A massless particle in a harmonic trap with a soft Coulomb centre: local-energy bounds for a nonlocal operator

In the continuum in three dimensions (ħ = c = 1), H = |p| + V(r), where |p| = √(−∇²) and V = r²/2 − 20/√(1 + r²). Bound the lowest level E for ℓ = 0, ℓ = 1 and ℓ = 3. Gaps are relative to the kinetic energy.

Bounds are rounded outwards (lower ones down, upper ones up). Gaps come from the printed numbers.

Dividing out r^ℓ turns each sector into the radial problem in D = 3 + 2ℓ dimensions. The kernel of |p| is negative off the diagonal, so Barta's inequality survives: E ≥ inf L, with L = V + (|p|ψ)/ψ, for any positive ψ. Take ψ = z^h Q(z), with z = a²/(a² + r²), h = (D + 1)/2 and a polynomial Q. Since z^h is the Poisson kernel, |p| acts on it by a derivative in a, and further derivatives give |p|z^(h+j) = z^h Tⱼ(z)/a, with T₀ = 2hz − 1 and Tⱼ₊₁ = Tⱼ + [Tⱼ/2 − (1 − z)(hTⱼ + zTⱼ′)]/(h + j). For each number of terms, a is chosen anew and linear programs choose Q, which is rounded to integers, and interval arithmetic proves each infimum. The tables show L at a few radii, the Ritz upper bound from the same functions, and the gap between the two bounds.

For ℓ = 0, D = 3, and the recursion starts with T₀ = −1 + 4z, T₁ = −1/4 − 2z + 6z², T₂ = −1/8 − z/2 − 3z² + 8z³ and T₃ = −5/64 − z/4 − 3z²/4 − 4z³ + 10z⁴.
- a = 0.6 and Q = 1 give L = V + (−5 + 20z)/3 ≥ −15.55, tightest at r ≈ 0.42. This ψ has ⟨|p|⟩ = 5/2 and ⟨V⟩ ≈ −17.519.
- a = 0.8 and Q = 1 + 3185z give L = V + (−15945 − 127320z + 382200z²)/(16Q) ≥ −15.4, tightest at r ≈ 0.33.
- a = 1 and Q = 7 − 27z + 40z² give L = V + (−21 + 248z − 1128z² + 1280z³)/(4Q) ≥ −15.263, tightest at r ≈ 0 and 0.73.
- a = 1 and Q = 14 − 60z + 119z² + 87z³ give L = V + (−1323 + 6064z − 50064z² + 38656z³ + 55680z⁴)/(64Q) ≥ −15.2288, tightest at r ≈ 0.38.
- a = 1 and Q = 1 + 440z − 1134z² + 4990z³ − 697z⁴ − 252z⁵ give L ≥ −15.22095, tightest at r ≈ 0 and 0.47.
terms | L(0.08) | L(0.25) | L(0.5) | L(1) | L(2.5) | lower | upper | gap | lower bound's time
1 | −15.05 | −15.36 | −15.50 | −13.54 | −5.61 | −15.55 | −15.019 | 18% | 10 ms
2 | −15.32 | −15.38 | −15.30 | −14.02 | −9.46 | −15.4 | −15.211 | 6.4% | 0.2 s
3 | −15.262 | −15.254 | −15.244 | −14.999 | −4.61 | −15.263 | −15.2164 | 1.6% | 0.3 s
4 | −15.2152 | −15.2247 | −15.2252 | −15.2253 | −6.808 | −15.2288 | −15.22035 | 0.28% | 0.3 s
6 | −15.22086 | −15.22059 | −15.22090 | −15.22075 | −13.966 | −15.22095 | −15.220419 | 0.018% | 0.4 s
With up to eight terms Ritz reaches −15.220419, which leaves a gap of 0.018% of the kinetic energy, itself about 2.97.

For ℓ = 1, D = 5, and the recursion starts with T₀ = −1 + 6z, T₁ = −1/6 − 2z + 8z², T₂ = −1/16 − 3z/8 − 3z² + 10z³ and T₃ = −1/32 − 3z/20 − 3z²/5 − 4z³ + 12z⁴.
- a = 0.6 and Q = 1 give L = V + (−5 + 30z)/3 ≥ −13.64, tightest at r ≈ 0.61. This ψ has ⟨|p|⟩ = 25/6 and ⟨V⟩ ≈ −17.316.
- a = 0.8 and Q = 1 + 3665z give L = V + (−18355 − 219720z + 879600z²)/(24Q) ≥ −13.4, tightest at r ≈ 0.59.
- a = 1 and Q = 3 − 19z + 49z² give L = V + (−139 + 1806z − 14352z² + 23520z³)/(48Q) ≥ −13.24, tightest at r ≈ 0.57.
- a = 1 and Q = 9 − 51z + 114z² − 16z³ give L = V + (−285 + 4626z − 29616z² + 48160z³ − 7680z⁴)/(40Q) ≥ −13.234, tightest at r ≈ 0.46.
- a = 1 and Q = 1 + 924z − 4461z² + 20871z³ − 13241z⁴ + 2804z⁵ give L ≥ −13.22595, tightest at r ≈ 0.56.
terms | L(0.1) | L(0.3) | L(0.6) | L(1.2) | L(3) | lower | upper | gap | lower bound's time
1 | −11.83 | −12.78 | −13.64 | −11.75 | −3.11 | −13.64 | −13.149 | 12% | 10 ms
2 | −12.76 | −13.08 | −13.40 | −12.18 | −6.78 | −13.4 | −13.217 | 4.4% | 0.2 s
3 | −13.166 | −13.206 | −13.239 | −13.236 | −2.85 | −13.24 | −13.2252 | 0.36% | 0.3 s
4 | −13.2147 | −13.2285 | −13.2302 | −13.1617 | −2.18 | −13.234 | −13.22543 | 0.21% | 0.3 s
6 | −13.22589 | −13.22587 | −13.22593 | −13.22238 | −9.670 | −13.22595 | −13.225616 | 0.0081% | 0.5 s
With up to eight terms Ritz reaches −13.225616, which leaves a gap of 0.0081% of the kinetic energy, itself about 4.14.

For ℓ = 3, D = 9, and the recursion starts with T₀ = −1 + 10z, T₁ = −1/10 − 2z + 12z², T₂ = −1/40 − z/4 − 3z² + 14z³ and T₃ = −1/112 − z/14 − 3z²/7 − 4z³ + 16z⁴.
- a = 0.8 and Q = 1 give L = V + (−5 + 50z)/4 ≥ −10.32, tightest at r ≈ 0.74. This ψ has ⟨|p|⟩ = 45/8 and ⟨V⟩ ≈ −15.668.
- a = 0.6 and Q = 14 − 29z + 17z² give L = V + (−461 + 7750z − 15960z² + 9520z³)/(24Q) ≥ −10.21, tightest at r ≈ 0.44 and 0.79.
- a = 1 and Q = 1 − 16z + 131z² − 68z³ give L = V + (−579 + 3950z − 155640z² + 589680z³ − 304640z⁴)/(280Q) ≥ −10.125, tightest at r ≈ 0.80.
- a = 1 and Q = 918 − 9206z + 37097z² − 31836z³ + 9000z⁴ + 86z⁵ give L ≥ −10.09632, tightest at r ≈ 0.47 and 0.80.
- With two terms the search removed under 15% of the error, so no bound is listed.
terms | L(0.15) | L(0.4) | L(0.8) | L(2) | L(4) | lower | upper | gap | lower bound's time
1 | −8.94 | −9.74 | −10.30 | −6.47 | 2.38 | −10.32 | −10.043 | 4.7% | 10 ms
3 | −4.84 | −10.16 | −10.20 | −6.68 | 2.22 | −10.21 | −10.076 | 2.3% | 0.3 s
4 | −10.101 | −10.066 | −10.124 | −9.498 | −2.361 | −10.125 | −10.0956 | 0.50% | 0.3 s
6 | −10.0805 | −10.09583 | −10.09631 | −9.092 | 2.99 | −10.09632 | −10.095634 | 0.012% | 0.4 s
With up to eight terms Ritz reaches −10.095637, which leaves a gap of 0.012% of the kinetic energy, itself about 5.84.

The step from ℓ = 0 to ℓ = 1 is between 1.99446 and 1.99534.